A spin-1 Coulomb problem with Rashba coupling, in a Zeeman field

In effective atomic units, H = ½p² + 1.5(S_xp_y − S_yp_x) − 0.05S_z − 1/r, with spin-1 matrices S. Enclose E, the lowest level with J_z = L_z + S_z = 1 and odd parity in z, in the 3D continuum.

Bounds, including intermediate ones, are rounded outwards (lower ones down, upper ones up), and each ε up to which W ≥ 0 is proved is rounded down. Gaps and percentages come from the printed numbers.

Without the attraction, H₀ has the lowest band ½p² − √((1.5p_y)² + (1.5p_x)² + 0.05²). At its minimum the spin makes an angle with the field whose cosine is 1/45, and the energy is E₀ = −1.5²/2 − 0.05²/4.5 ≈ −1.12556.

Absorbing the coupling into a matrix gauge field costs at most (2.25 + 2.25)/2, so the diamagnetic inequality in z > 0 gives E ≥ −0.125 − 2.25 − 0.05 = −2.425. Giving 0.125p² to the attraction puts its lowest level in this sector, n = 2, at −0.125/0.25. Then the band of H₀ − 0.125p² starts at −1.5²/1.5 − 0.75·0.05²/4.5 ≥ −1.5005. Together, E ≥ −2.0005. From above, the trial function r e^(−λr) with nℓ, m, spin = 2p, 0, +1 has ⟨H⟩ = 0.5λ² − 0.5λ − 0.05, and λ = 0.5 gives E ≤ −0.175.

To prove E ≥ ε, show that H − ε has no negative eigenvalue. For a share t of the kinetic energy, write H − ε = [t(p² + λ²)/2 − 1/r] + W. The bracket is diagonal in the Sturmians, which are Coulomb functions with the common exponent λ and ⟨1/r⟩ = 1. Its entries are tλn − 1, with n = radial nodes + ℓ + 1, so only the first few are negative. If W ≥ 0, then W ≥ WP(PWP)⁻¹PW for any projector P (Aronszajn), and with P on a few Sturmians that leaves a finite matrix. For one function φ, with w = ⟨s, Wφ⟩ on each Sturmian s, the determinant changes sign, so that one negative eigenvalue is lifted, if ⟨φ, Wφ⟩ + Σw²/(tλn − 1) < 0. Sturmians left out of a table have w = 0.

Take t = 0.2, λ = 1.8 and ε = −1.74. Then the band of H₀ − 0.1p² starts at −1.5²/1.6 − 0.8·0.05²/4.5 ≥ −1.40670. That is at least ε + tλ²/2 = −1.416, so W ≥ 0. For the single Sturmian φ with nℓ, m, spin = 2p, 0, +1,
  Wφ = [2.88/r + 0.12 + 1.5(S_xp_y − S_yp_x) − 0.05S_z]φ.
The table has each operator's element between s and φ at λ = 1. By scaling, w is their sum with the weights 0.12/1.8 ≈ 0.066667, 1.5 and −0.05/1.8 ≈ −0.027778, plus 2.88 for s = φ.
s (nℓ, m, spin) | overlap | S_xp_y − S_yp_x | S_z | w | tλn − 1 | w²/(tλn − 1)
2p, 0, +1 | 2 | 0 | 2 | 2.958 | −0.28 | −31.25
3p, 0, +1 | −1 | 0 | −1 | −0.03889 | 0.08 | 0.019
3d, 1, 0 | 0 | −1 | 0 | −1.500 | 0.08 | 28.13
The last column and ⟨φ, Wφ⟩ = 2.958 add up to −0.14 < 0. That lifts the bracket's only negative entry, so E ≥ −1.74.

Now P takes all Sturmians with n ≤ N. The upper bound is Rayleigh–Ritz's in the same shells, with its own λ, and both are checked in interval arithmetic.
N | functions | λ | t | lower | upper | gap/binding | seconds, given λ
2 | 1 | 1.8 | 0.2 | −1.74 | −0.1 | 8.7 | 0.009
3 | 3 | 1.8 | 0.17 | −1.64 | −0.56 | 5.7 | 0.009
4 | 7 | 1.8 | 0.14 | −1.54 | −0.98 | 3.0 | 0.009
6 | 19 | 1.8 | 0.102 | −1.43 | −1.20 | 1.2 | 0.01
8 | 37 | 1.8 | 0.084 | −1.371 | −1.276 | 0.50 | 0.01
11 | 75 | 1.5 | 0.086 | −1.330 | −1.3060 | 0.13 | 0.02
15 | 147 | 1.5 | 0.08 | −1.3159 | −1.31336 | 0.013 | 0.03
21 | 300 | 1.5 | 0.08 | −1.314319 | −1.314263 | 3.0e-4 | 0.09
29 | 588 | 1.5 | 0.08 | −1.31428873 | −1.31428847 | 1.4e-6 | 0.4
With E₀ = −1013/900, the binding energy obeys 0.18873291 ≤ E₀ − E ≤ 0.18873318, and relative gaps use its lower end. The earlier lower bounds fall short of the best upper one by 589% (diamagnetic inequality), 364% (shared kinetic energy) and 226% (one-function projection).

Perturbation theory from −1/8 adds −0.05 at first order, and −1.125 (ℓ = 2) at second order. Its total, −1.3000, is above the best upper bound by 7.6% of the binding energy.

Keeping only the lowest angular momenta, at N = 21 and the same λ, with t searched afresh:
max ℓ | its weight in ψ at N = 29 (uncertified) | lower | upper
1 | 0.0563 | −1.76 | −0.1
2 | 0.1720 | −1.64 | −0.58
3 | 0.2025 | −1.52 | −1.02
4 | 0.1719 | −1.47 | −1.14
5 | 0.1396 | −1.43 | −1.225

At N = 21 and λ = 1.5, a small t leaves more Sturmians with tλn < 1, and a large t makes W ≥ 0 fail sooner:
t | 1/(tλ) | W ≥ 0 is proved up to ε = | lower
0.008 | 83.3 | −1.1437 | none found
0.02 | 33.3 | −1.1711 | none found
0.04 | 16.7 | −1.2175 | −1.31473
0.08 | 8.33 | −1.3134 | −1.314319
0.16 | 4.17 | −1.5198 | −1.520

The best Ritz function's moments (uncertified), with the first trial's in brackets, are ⟨1/r⟩ ≈ 0.342 (0.250), ⟨r⟩ ≈ 3.64 (5.00), ⟨S_xp_y − S_yp_x⟩ ≈ −1.52 (0) and ⟨S_z⟩ ≈ 0.0394 (1.00).

Other levels, bounded the same way:
sector | level | lower | upper | level − E ≥ | ≤
J_z = 1, even in z | 1 | −1.78894 | −1.78893 | −0.47466 | −0.47464
J_z = 0, even in z | 1 | −1.96567 | −1.96566 | −0.65139 | −0.65137
J_z = 2, even in z | 1 | −1.50905 | −1.50902 | −0.19477 | −0.19473

The sector's lowest level of H + gS_z is concave in g, and its slope is the mean ⟨S_z⟩. So the chords between lower bounds at ±g and E ≤ −1.31428847 enclose that mean.
g | lower at g | lower at −g | mean ≥ | ≤
0.01 | −1.31391711 | −1.31470592 | 0.0371 | 0.0418
0.002 | −1.31421076 | −1.31436853 | 0.0388 | 0.0401
0.0002 | −1.31428085 | −1.31429663 | 0.0381 | 0.0408